Six s and d bosons between the U(5), O(6) and SU(3) limits: the lowest L = 4 level

In the interacting boson model of a nucleus, six bosons occupy one s and five d states. With n_d the number of d bosons, d̃_m = (−1)^m d_(−m) and T_k = [d† × d̃] coupled to rank k,
H = 50 n_d − Q·Q, Q = d†s + s†d̃ − 0.8 (√7/2) T₂,
in units of the quadrupole strength. Bound E, the lowest energy with angular momentum L = 4.

After allowing for any numerical error, bounds are rounded outwards (lower ones down, upper ones up), and gaps come from the printed numbers. In the pair matrices, diagonal elements are rounded down, and the others away from zero.

Q = 0.2 Q′ + 0.8 Q″ mixes generators of O(6) and SU(3), so Q·Q = 0.2 Q′·Q′ + 0.8 Q″·Q″ − 0.28 T₂·T₂. In the labels σ of O(6) and τ of O(5), Q′·Q′ = σ(σ + 4) − τ(τ + 3), while Q″·Q″ = C/2 − 3L(L + 1)/8 with the SU(3) Casimir C = λ² + μ² + λμ + 3λ + 3μ, and T₂·T₂ = [4n_d(n_d + 5) − 4τ(τ + 3) + L(L + 1)]/14. So at L = 4, H = f − 0.2 σ(σ + 4) − 0.4 C, with f = 50.4 n_d + 0.08 n_d² + 0.12 τ(τ + 3) + 6.4, and E is at least the sum of the parts' minima. This L allows τ = 2, 3, 4, 5, 6 with n_d = τ, τ + 2, …, and f is least at n_d = 2, τ = 2. With σ ≤ 6 and C ≤ 12·15 (at λ = 12, μ = 0), E ≥ 108.72 − 12 − 72 ≥ 24.72. The first two parts both conserve τ, and together are tridiagonal in n_d, since σ(σ + 4) = 6·10 − P†P with P = d̃·d̃ − s². At τ = 2 the diagonal is (99.12, 202.48, 309.68) and the off-diagonal −0.2·(√216, √88), with no eigenvalue below 99.03. Next, τ = 3 has none below 149.62, τ = 4 none below 201.02 and τ = 5 none below 253.20, nor does the remaining τ. So E ≥ 99.03 − 72 ≥ 27.03.

H is also a sum over 15 pairs, once one-body terms are shared among 5 partners. On the pair states (s², d²) of spin 0, (sd, d²) of spin 2 and d² of spin 4, the pair Hamiltonian, rounded so that its lowest eigenvalues can only fall, is [−2, −4.4722; −4.4722, 16.912], [6.576, 2.9934; 2.9934, 19.632] and 18.512, with lowest eigenvalues ≥ −3.0043, 5.9224 and 18.512. So E ≥ 15·(−3.0043) ≥ −45.07. Fixing ⟨L·L⟩ = 20 gives 2.71.

Squares of one-body operators can't be negative, so they can be subtracted from H first, as can any multiple of L·L − 20, which vanishes in this sector. The best choice, rounded, is O₁†·O₁ + 1.94 (L·L − 20), with O₁ = −0.2 d†s + 1.4 s†d̃. The pair matrices become [0.5066, −3.22; −3.22, 37.3386], [4.4026, 2.9934; 2.9934, 28.4186] and 0.1386, with lowest eigenvalues ≥ 0.2272, 4.0351 and 0.1386. So E ≥ 15·0.1386 ≥ 2.07. Unrounded, the bound is 3.32. Reoptimized, it falls to 2.71 without the squares of rank 2, while any other one kind can be left out to these digits.

The lowest L = 4 states of the three symmetry limits, and diagonalization (29 states), give upper bounds. The relaxations' moments are uncertified.
source | bound on E | ⟨n_d⟩ | ⟨n_d²⟩ | ⟨Q·Q⟩
U(5) vibrator | ≤ 59.13 | 2.00 | 4.00 | 40.88
O(6) γ-soft rotor | ≤ 86.92 | 2.86 | 9.29 | 55.94
SU(3) rotor | ≤ 124.76 | 3.94 | 16.77 | 72.21
diagonalization | ≤ 54.38 | 2.10 | 4.55 | 50.55
with squares (30 ms) | ≥ 3.32 | 0.83 | 5.00 | 38.35
pairs and L·L (20 ms) | ≥ 2.71 | 0.90 | 5.40 | 42.25
So 27.03 ≤ E ≤ 54.38, with the lower bound from the tridiagonal matrices. Relative to the quadrupole energy 50.55, the gaps are 59% for the separate Casimirs, 54% for the tridiagonal bound, 102% for pairs with ⟨L·L⟩ fixed and 101% with squares. Those last two fix only the mean of L·L, and mixing 5/39 of the true L = 12 level into the L = 0 one meets that at the energy (5/39)·277.68 + (34/39)·(−33.42) ≈ 6.46, which no positivity condition could exclude.

Two lower bounds and the upper bound, for even L up to 8:
L | tridiagonal | with squares | E ≤
0 | −78.13 | −33.46 | −33.42
2 | −27.24 | −22.72 | 8.67
4 | 27.03 | 3.32 | 54.38
6 | 84.66 | 47.19 | 104.08
8 | 145.66 | 107.84 | 157.88
E(2) − E(0) lies between 10.70 and 42.13, and the ratio [E(4) − E(0)]/[E(2) − E(0)] between 1.43 and 8.21.